Counting the levels of NeH¹⁰⁺ under −32/9 at R = 3

An electron in ℝ³ has H = −½Δ − 10/r_A − 1/r_B in atomic units, with A and B fixed 3 apart. How many states, not counting spin, lie below E = −32/9?

Intervals for energies are rounded outwards (lower ends down, upper ends up). The percentage comes from the printed numbers.

The united atom, of charge 11, has n < 33/8 there, or 1 + 4 + 9 + 16 = 30 states. The classical phase space holds 20.6. None of this is a proof.

With ξ = (r_A+r_B)/3, η = (r_B−r_A)/3 and axial angular momentum ±m, 2r_Ar_B(H + 32/9) splits into
X = −∂(ξ²−1)∂ + m²/(ξ²−1) + 16(ξ²−1) − 33ξ and Y = −∂(1−η²)∂ + m²/(1−η²) + 16(1−η²) − 27η.
Its positive prefactor keeps the number of negative directions, so each pair of eigenvalues with αᵢ + βⱼ < 0 is one level under −32/9, whose united-atom name has l = j+m and n = i+l+1. On Laguerre and Legendre series X and Y are diagonal plus squares. Dropping all squares gives αᵢ ≥ 8(2i+m+1) − m²/4 − 45.890625 and βⱼ ≥ l(l+1) − 27. Keeping the squares among the first N and L coefficients raises these floors, and setting the other coefficients to zero gives ceilings. That brackets the number of levels at each m:
N | L | m=0 | m=1 | m=2 | m≥3 | states | time
0 | 0 | 0–26 | 0–18 | 0–11 | 0–10 | 0–104 | 1 ms
2 | 3 | 4–21 | 3–12 | 1–6 | 0–1 | 12–59 | 9 ms
3 | 5 | 6–14 | 3–6 | 1–2 | 0 | 14–30 | 9 ms
4 | 7 | 7–8 | 3–4 | 1 | 0 | 15–18 | 10 ms
5 | 9 | 7 | 4 | 1 | 0 | 17 | 10 ms

Here are the eigenvalues, each certified to a unit in its last place, and the last β with which each α has a negative sum. All of them grow with m, so the first empty m ends the list.
m = 0: α = −28.9, −16.7, −0.1, 19.7, …; β = −16.9, 1.9, 17.3, 27.1, 32.2, …. −28.9 pairs up to 27.1 (1sσ to 4fσ); −16.7 pairs up to 1.9 (2sσ, 3pσ); −0.1 pairs up to −16.9 (3sσ).
m = 1: α = −24.2, −9.4, 9.0, …; β = −6.6, 10.6, 23.9, 32.5, …. −24.2 pairs up to 23.9 (2pπ to 4fπ); −9.4 pairs up to −6.6 (3pπ).
m = 2: α = −19.0, −2.1, …; β = 3.9, 19.7, …. −19.0 pairs up to 3.9 (3dδ).
m = 3: α = −13.6, …; β = 14.9, …. No sum is negative.
That makes exactly 7 + 2×(4 + 1) = 17 states.

Compared with the united atom, 4sσ, 4pσ, 4pπ, 4dσ, 4dπ, 4dδ, 4fδ and 4fφ have risen above −32/9. The last level in is 4fπ, in [−3.590, −3.589], and the first out is 4dσ, in [−3.489, −3.488]. Phase space was 21% too high.

At R = 1.5, X's last terms become 4(ξ²−1) − 16.5ξ, and Y's 4(1−η²) − 13.5η.
m = 0: α = −17.78, −11.83, −2.98, 8.57, …; β = −7.64, 3.11, 10.85, 16.02, 23.13, …. −17.78 pairs up to 16.02 (1sσ to 4fσ); −11.83 pairs up to 10.85 (2sσ to 4dσ); −2.98 pairs up to −7.64 (3sσ).
m = 1: α = −16.7, −8.5, 2.0, …; β = −1.5, 8.1, 15.5, 23.1, …. −16.7 pairs up to 15.5 (2pπ to 4fπ); −8.5 pairs up to 8.1 (3pπ, 4dπ).
m = 2: α = −15.07, −5.11, …; β = 5.28, 14.38, 22.88, …. −15.07 pairs up to 14.38 (3dδ, 4fδ).
m = 3: α = −13.15, −1.73, …; β = 12.92, 22.49, …. −13.15 pairs up to 12.92 (4fφ).
m = 4: α = −11.0, …; β = 21.9, …. No sum is negative.
That makes exactly 8 + 2×(5 + 2 + 1) = 24 states. From R = 3, the list gains 4fφ, 4fδ, 4dπ and 4dσ.

At R = 6, X's last terms become 64(ξ²−1) − 66ξ, and Y's 64(1−η²) − 54η.
m = 0: α = −53.5, −25.6, 6.6, 42.4, …; β = −35.8, −1.0, 30.1, 56.4, …. −53.5 pairs up to 30.1 (1sσ to 3dσ); −25.6 pairs up to −1.0 (2sσ, 3pσ); 6.6 pairs up to −35.8 (3sσ).
m = 1: α = −40.7, −10.5, 23.6, …; β = −17.4, 15.6, 44.5, …. −40.7 pairs up to 15.6 (2pπ, 3dπ); −10.5 pairs up to −17.4 (3pπ).
m = 2: α = −27.7, 4.6, …; β = 1.0, 32.2, …. −27.7 pairs up to 1.0 (3dδ).
m = 3: α = −14.5, …; β = 19.7, …. No sum is negative.
That makes exactly 6 + 2×(3 + 1) = 14 states. From R = 3, the list loses 4fπ and 4fσ.